Self-gravitating matter in 3D: 22 fermions with 8, 7 and 7 in three internal states

In the 3D continuum, with ħ = G = m = 1, 22 fermions with 8, 7 and 7 in three internal states have H = Σ pᵢ²/2 − Σ 1/rᵢⱼ, with 231 pairs. Bound the lowest energy E at zero total momentum.

Final and intermediate bounds are rounded outwards (lower ones down, upper ones up). Gaps come from the printed bounds.

1. Pairs. Since Σ pᵢ² = Σ (pᵢ − pⱼ)²/22, H is 1/11 of a sum over pairs of −∇² − 11/r, whose lowest even and odd levels are −121/4 and −121/16. Ignoring the Pauli principle, E ≥ −21·(121/4) = −2541/4 ≥ −635.3.
The swaps of internal states sum to at least the total content (column − row) of the Young diagram with rows 8, 7, 7, which is 28 + 14 + 7 = 49. So on average at least 140 pairs are odd in space, and E ≥ −(1/11)(91·(121/4) + 140·(121/16)) = −346.5.

2. Each particle as a nucleus. Following Lévy-Leblond, H = Σᵢ Σⱼ (pⱼ²/42 − 1/(2rᵢⱼ)) over j ≠ i. For each i the other 21 are independent fermions with levels −21/(8n²), where n = 1, 2, 3, … has 1, 4, 9, … orbitals.
For 22 choices of i they fill the shells as 3, 12, 6, and Σ 1/n² = 3 + 12/4 + 6/9 = 20/3.
So E ≥ −(21/8)·(22·(20/3)) = −385.

3. A determinant. Fill the unit oscillator's orbitals, labelled by Cartesian quanta: (0,0,0) (1,0,0) (0,1,0) (0,0,1) (2,0,0) (1,1,0) (1,0,1) (0,2,0) for one internal state; (0,0,0) (1,0,0) (0,1,0) (0,0,1) (2,0,0) (1,1,0) (0,2,0) for two internal states. The pair distribution follows from the form factors ⟨a|e^(ik·r)|b⟩, quoted without e^(−x/2), where x = k²/2. Each mode contributes the Laguerre polynomial Lₙ(y) on the diagonal, and the squared modulus (m!/n!)y^(n−m)[Lₘ^(n−m)(y)]² between m < n quanta, with y half the square of that component of k.
Averaged over directions, the square of the diagonal form factors' sum is 484 − 1276x/3 + 2071x²/15 − 674x³/35 + x⁴.
Exchange removes the sum of all squared moduli, 8 + 49x²/15 − 18x³/35 + 43x⁴/315 (one internal state) and 7 + 2.6x² − 8x³/21 + 32x⁴/315 (each of two internal states).
Halving the rest, Σ⟨e^(ik·rᵢⱼ)⟩ = (231 − 638x/3 + 64.8x² − 944x³/105 + 104x⁴/315)e^(−x). By Fourier transformation, xʲe^(−x) adds to ⟨rˢ⟩ the Gaussian's value times (−s/2)(1 − s/2)…(j − 1 − s/2).
In Σ⟨1/rᵢⱼ⟩ the powers of x count as 1, 1/2, 3/4, 15/8, … times √(2/π), which gives (231 − 319/3 + 48.6 − 118/7 + 13/6)·√(2/π) ≥ 126.52.
No particle can lose a quantum, so the centre of mass is in its ground state, and the relative motion has the oscillator energy 29 + 63/2 = 121/2, half of it kinetic.
The best dilation gives E ≤ −126.52²/121 ≤ −132.2. Jensen's inequality with Σ⟨rᵢⱼ²⟩ = 1331 would have given only −231³/(1331·121) ≤ −76.5.

Result: −346.5 ≤ E ≤ −132.2. Relative to the trial state's total binding, 132.2, the gaps are 381% (pairs), 162% (even and odd pairs) and 191% (Lévy-Leblond). As bosons in one Gaussian, the 22 would reach −(231·√(2/π))²/63 ≤ −539.2, so the Pauli principle costs at least 192.7.